Ising network of five spins with a mode that stretches one bond and shortens another

With Pauli matrices X, Y, Z, and no cut-off on the quanta, whose energy is the unit,
H = h + a†a + gV(a + a†), g = 0.4,
h = 0.25(X₁ + X₂ + X₃ + X₄ + X₅) − 0.25(Z₁Z₂ + Z₁Z₄ + Z₂Z₃ + Z₂Z₄ + Z₂Z₅ + Z₃Z₄ + Z₄Z₅),
V = Z₁Z₂ − Z₄Z₅.
Enclose the lowest energy E.

Bounds are rounded outwards (lower ones down, upper ones up). Gaps come from the printed numbers.

h has the lowest level −2.00949. With |A|² = A†A, dropping |a + gV|² leaves h − 0.16V² ≥ −2.160, where
V² = 2 − 2Z₁Z₂Z₄Z₅.
The bound ignores the commutators
C = [h, V] = −0.5i(Y₁Z₂ + Z₁Y₂ − Y₄Z₅ − Z₄Y₅),
D = [V, C] = −X₁ − X₂ − X₄ − X₅,
C†C = 1 + 0.5(X₁X₂ + X₄X₅) − 0.5(Y₁Z₂Y₄Z₅ + Y₁Z₂Z₄Y₅ + Z₁Y₂Y₄Z₅ + Z₁Y₂Z₄Y₅).

Eigenstates have ⟨[H, Va]⟩ = ⟨(C − V)a − gV²⟩ = 0. Adding cg times this and its adjoint turns the square into |a + g(1 − c)V − gcC|², and leaves h − g²[(1 + c²)V² − c(1 − c)D + c²C†C]. Its lowest level, a lower bound on E for any c, is at least −2.121 at c = 0.15, −2.116 at 0.2, −2.115 at 0.25, −2.118 at 0.3 and −2.136 at 0.4 (near the best of eleven values tried, 10 ms in all). For c = 0.25 the operator is
h − 0.17V² + 0.03D − 0.01C†C = −0.35 + 0.22(X₁ + X₂ + X₄ + X₅) + 0.25X₃ − 0.005(X₁X₂ + X₄X₅) − 0.25(Z₁Z₂ + Z₁Z₄ + Z₂Z₃ + Z₂Z₄ + Z₂Z₅ + Z₃Z₄ + Z₄Z₅) + 0.005(Y₁Z₂Y₄Z₅ + Y₁Z₂Z₄Y₅ + Z₁Y₂Y₄Z₅ + Z₁Y₂Z₄Y₅) + 0.34Z₁Z₂Z₄Z₅.

The adiabatic bound works with the coordinate q = (a + a†)/2 instead. The zero-point energy of an oscillator of frequency κ gives a†a ≥ (1 − κ²)q² − (1 − κ)/2, and what is left can be minimized at each q. The lowest level of h + 0.8qV is concave in q, so it lies above its chords, and its slope is at most 1.6 in size. At q = 0, ±0.2, …, ±1 it is at least −2.01, −2.022, −2.065, −2.165, −2.345, −2.592. With κ = 0.6 the worst piece is −2.01 − 0.06q + 0.64q² − 0.2, at q ≈ 0.047, so E ≥ −2.212. A finer and wider grid gives −2.210 at κ = 0.6, and a coherent state at q = 0 gives E ≤ −2.009.

Ritz gives −2.057 with 1 quantum, −2.0695 with 2 and −2.072731 with 4. From below, E ≥ x if every 32×32 pivot Fₙ = h + n − x − (n + 1)g²VFₙ₊₁⁻¹V is positive, where a completed square shows Fₙ ≥ n/2 for large n. With that and Ritz at 15 quanta, E is in [−2.0727953, −2.0727952] (60 ms). Relative to the shift from h's level (≈ 0.0633) the gaps are 138% (square), 67% (commutator) and 217% (adiabatic).

uncertified means | h | V² | D | C†C
lowest level at c = 0 | −1.93 | 1.41 | 2.41 | 1.25
at c = 0.25 | −1.94 | 1.34 | 2.29 | 1.21
Ritz state, with ⟨a†a⟩ ≈ 0.063 | −1.93 | 1.10 | 1.95 | 1.34

As g varies, with the lower bounds on the left:
g | square | commutator (c) | adiabatic (κ) | E | coherent state
0.1 | −2.016 | −2.014 (0.25) | −2.020 (0.98) | [−2.013, −2.012] | −2.009
0.2 | −2.036 | −2.028 (0.25) | −2.050 (0.92) | [−2.021, −2.020] | −2.009
0.3 | −2.078 | −2.056 (0.25) | −2.110 (0.8) | [−2.038, −2.037] | −2.009
0.4 | −2.160 | −2.115 (0.25) | −2.210 (0.6) | [−2.073, −2.072] | −2.009
0.6 | −2.601 | −2.525 (0.2) | −2.794 (0.15) | [−2.405, −2.404] | −2.337
0.8 | −3.554 | −3.503 (0.1) | −3.893 (0.1) | [−3.425, −3.424] | −3.416